The best order of 4 unequal inverse-square repellers in a linear harmonic trap

4 classical particles move on the x axis: 2 of kind A (charge q = 1, trap energy 0.5x² − 0.2x), 1 of kind B (charge q = 2, trap energy x² − 0.2x) and 1 of kind C (charge q = 3, trap energy 1.5x² − 0.3x). A pair at distance r adds qq′/r². Find the order in the ground state, and enclose its energy E₀.

Bounds, including the cost of other orders, are rounded outwards (lower ones down, upper ones up), and the closest rival's energy down and its slack up. Percentages come from the printed bounds.

In a fixed order each pair energy is convex in x′ − x, so it lies above its tangent at trial positions, a constant force 2qq′/r³. The particles then decouple. With G the net force on one from the others and the linear term, minimizing kx²/2 − Gx, where k = q, gives E ≥ E_trial − Σ (kx − G)²/(2k) for that whole order. Take BCAA at −1.53, 0.06, 1.36, 2.42. For each later particle, a row gives the distance, the pair energy and the force on that particle.
B₁ | 1.59, 2.37332, 2.985313 | 2.89, 0.23946, 0.165717 | 3.95, 0.12818, 0.064904
C₂ | 1.3, 1.77515, 2.730997 | 2.36, 0.53864, 0.456473
A₃ | 1.06, 0.89, 1.679239
particle | G | kx | slack
B₁ | −3.015934 | −3.06 | 0.000485
C₂ | 0.097843 | 0.18 | 0.00112
A₃ | 1.417475 | 1.36 | 0.00165
A₄ | 2.400616 | 2.42 | 0.000188
The rows' pair energies sum to 2.74096 + 2.31379 + 0.89, and the trap adds 5.73130. The minimum for BCAA is therefore in [11.6726, 11.6761].

trial for BCAA | lower | upper | gap/E₀
equal spacing 1.3 from −1.35, matched to the equilibrium | 7.7 | 12.2 | 39%
equilibrium rounded to 0.1 | 11.56 | 11.70 | 1.2%
equilibrium rounded to 0.01 | 11.6726 | 11.6761 | 0.030%
equilibrium rounded to 0.001 | 11.675752 | 11.675764 | 0.00010%

The closest rival, ACBA, taken at −1.95, −0.5, 1.01, 2.31, has the unbalanced forces 0.002, 0.012, −0.001, 0.007, so it can't go below its energy less its slack, 11.7454 − 0.0001 = 11.7453. Certifying all 12 orders at their equilibria, in interval arithmetic, took 0.01 s.
rank | order | spacings | E, at least
1 | BCAA | 1.58, 1.31, 1.06 | 11.675762
2 | ACBA | 1.45, 1.51, 1.30 | 11.7454
3 | ABCA | 1.27, 1.51, 1.48 | 11.7631
4 | BACA | 1.17, 1.25, 1.47 | 12.042
5 | CBAA | 1.51, 1.14, 1.04 | 12.080
6 | ACAB | 1.44, 1.25, 1.15 | 12.347
7 | CABA | 1.26, 1.10, 1.28 | 12.348
8 | AACB | 1.04, 1.28, 1.57 | 12.374
9 | ABAC | 1.25, 1.10, 1.24 | 12.77
10 | AABC | 1.03, 1.12, 1.50 | 12.80
11 | CAAB | 1.24, 0.88, 1.12 | 13.06
12 | BAAC | 1.13, 0.88, 1.22 | 13.16
The first equilibrium's energy is at most 11.675763. So 11.675762 ≤ E₀ ≤ 11.675763, and the ground state is BCAA. Any other order costs at least 0.069 more, about 0.59% of E₀.